18 + 4 unequal charges on the sphere S² with the Coulomb repulsion 1/r

22 classical particles lie on the unit sphere in ℝ³: 18 of kind A with charge q = 1 and 4 of kind B with charge q = 2. A pair at chord distance r has the energy qq′ times 1/r. Enclose the lowest total energy E₀.

Bounds are rounded outwards (lower ones down, upper ones up). Unless stated otherwise, gaps come from the printed bounds, and shares of the gap are rounded so that they add up.

With t = x·y = 1 − r²/2, two unit charges have f(t) = 1/(2 − 2t)^(1/2). The zonal polynomials of S² are P₁ = t, P₂ = (3t² − 1)/2, P₃ = (5t³ − 3t)/2, P₄ = (35t⁴ − 30t² + 3)/8, … By the addition theorem, Σ_ij z_i z_j P_k(t_ij) ≥ 0 for any weights z.

First take z = q. Then any h = Σ c_k P_k ≤ f with c₁, c₂, … ≥ 0 gives E₀ ≥ [676c₀ − 34h(1)]/2, as Σq = 26 and Σq² = 34. That is the Delsarte–Yudin problem for M = 338/17 ≈ 19.882 equal particles. If their low multipoles vanished, a particle's partners would have Σ t^j = M⟨t^j⟩ − 1, with the uniform average ⟨t^j⟩, that is −1, 5.6275, −1, 2.9765, −1, 1.8403, … The best h of degree m touches f at the nodes t of their Gauss or Radau rule, with weights w, and proves 17 Σ w f. The table uses the unrounded t and w.
m | t (w) | f(t) | lower bound
1 | −0.053 (18.88) | 0.6891 | 221.1
2 | −1 (4.68), 0.259 (14.21) | 0.5000, 0.8213 | 238.0
3 | −0.606 (9.27), 0.480 (9.61) | 0.5579, 0.9810 | 248.24
4 | −1 (2.02), −0.348 (9.4), 0.575 (7.46) | 0.5000, 0.6091, 1.085 | 252.09
5 | −0.801 (4.88), −0.109 (8.03), 0.634 (5.97) | 0.5269, 0.6716, 1.169 | 254.01
6 | −1 (0.99), −0.656 (5.39), −0.003 (7.07), 0.653 (5.43) | 0.5000, 0.5494, 0.7061, 1.200 | 254.48

A single h touches f at the same t for all pairs, whatever their charges. Instead give pairs of the kinds a and b their own h_ab = c_ab + Σ G_k[a, b] P_k ≤ f. If the matrices G_k are positive semidefinite, each multipole term T_k = ½ Σ_ij q_i q_j G_k[a_i, a_j] P_k(t_ij) is nonnegative, and E is a constant plus Σ_pairs qq′(f − h_ab) + Σ T_k. A certificate of degree 4, checked in interval arithmetic, is
h_AA = 0.84995 + 0.5934 P₁ + 0.3674 P₂ + 0.2003 P₃ + 0.0762 P₄
h_AB = 0.84265 + 0.5601 P₁ + 0.3241 P₂ + 0.1563 P₃ + 0.0496 P₄
h_BB = 0.83299 + 0.5287 P₁ + 0.286 P₂ + 0.1226 P₃ + 0.0323 P₄
The G_k pass an exact positivity test, with determinants 1.9×10⁻⁵, 3.6×10⁻⁵, 0.00013, 1.1×10⁻⁶. The constant is qq′c_ab for each pair, less ½q² Σ_k G_k[a, a] for each particle:
E₀ ≥ 153 × 0.84995 + 144 × 0.84265 + 24 × 0.83299 − 9 × 1.2373 − 8 × 0.9696 = 252.48321.

Semidefinite programs give the best certificates. The middle columns are the dual optimum's nearest shell with at least 0.05 partners, as t (partners), and are uncertified.
degree | A around A | A around B | B around B | lower bound | seconds
1 | −0.028 (17) | −0.069 (18) | −0.112 (3) | 221.2 | 0.06
2 | 0.293 (13.13) | 0.235 (12.7) | 0.172 (2.75) | 238.2 | 0.08
4 | 0.624 (6.83) | 0.535 (6.69) | 0.436 (1.68) | 252.50 | 0.1
6 | 0.722 (4.28) | 0.596 (6.24) | 0.447 (0.84) | 255.286 | 0.2
8 | 0.723 (3.92) | 0.624 (6.36) | −0.122 (2.21) | 255.507 | 0.2
13 | 0.726 (3.83) | 0.622 (6.4) | −0.089 (2.03) | 255.526 | 0.4
22 | 0.726 (3.83) | 0.622 (6.39) | −0.087 (2.07) | 255.527 | 1.1

The best of 800 numerical descents (point group C2v) has its nearest pairs in these ranges (up to four in a row).
pairs | t (partners) | energy of all such pairs
A around A | 0.77 to 0.66 (4.56), 0.35 to 0.15 (4.11), 0.08 (0.44), 0.02 to −0.03 (1.33) | 130.8425
A around B | 0.64 to 0.6 (3), 0.54 (0.5), 0.03 to −0.06 (4.5), −0.15 (1) | 102.3866
B around B | 0.5 to 0.48 (2.5), −0.31 (0.5) | 22.4542
So 255.527 ≤ E₀ ≤ 255.684. Relative to the correlation energy (the 65.32 saved over random positions), the gap is 1.8% with a single h of degree 6, and with matrices 53% at degree 1, 27% at 2, 4.9% at 4, 0.61% at 6, 0.27% at 8, 0.24% at 13 and 0.24% at 22.

From unrounded values, the last gap comes from f − h on AA pairs (32%), f − h on BB pairs (17%), T₈ (7%), T₆ (6%) and other terms, each no larger (38% in all). In the degree-22 certificate, the top eigenvectors of G₁, G₂, …, times the charges, weight a B 1.83, 1.67, 1.45, 1.17, 0.82, 0.35, −0.38 times as much as an A, against the charge ratio 2.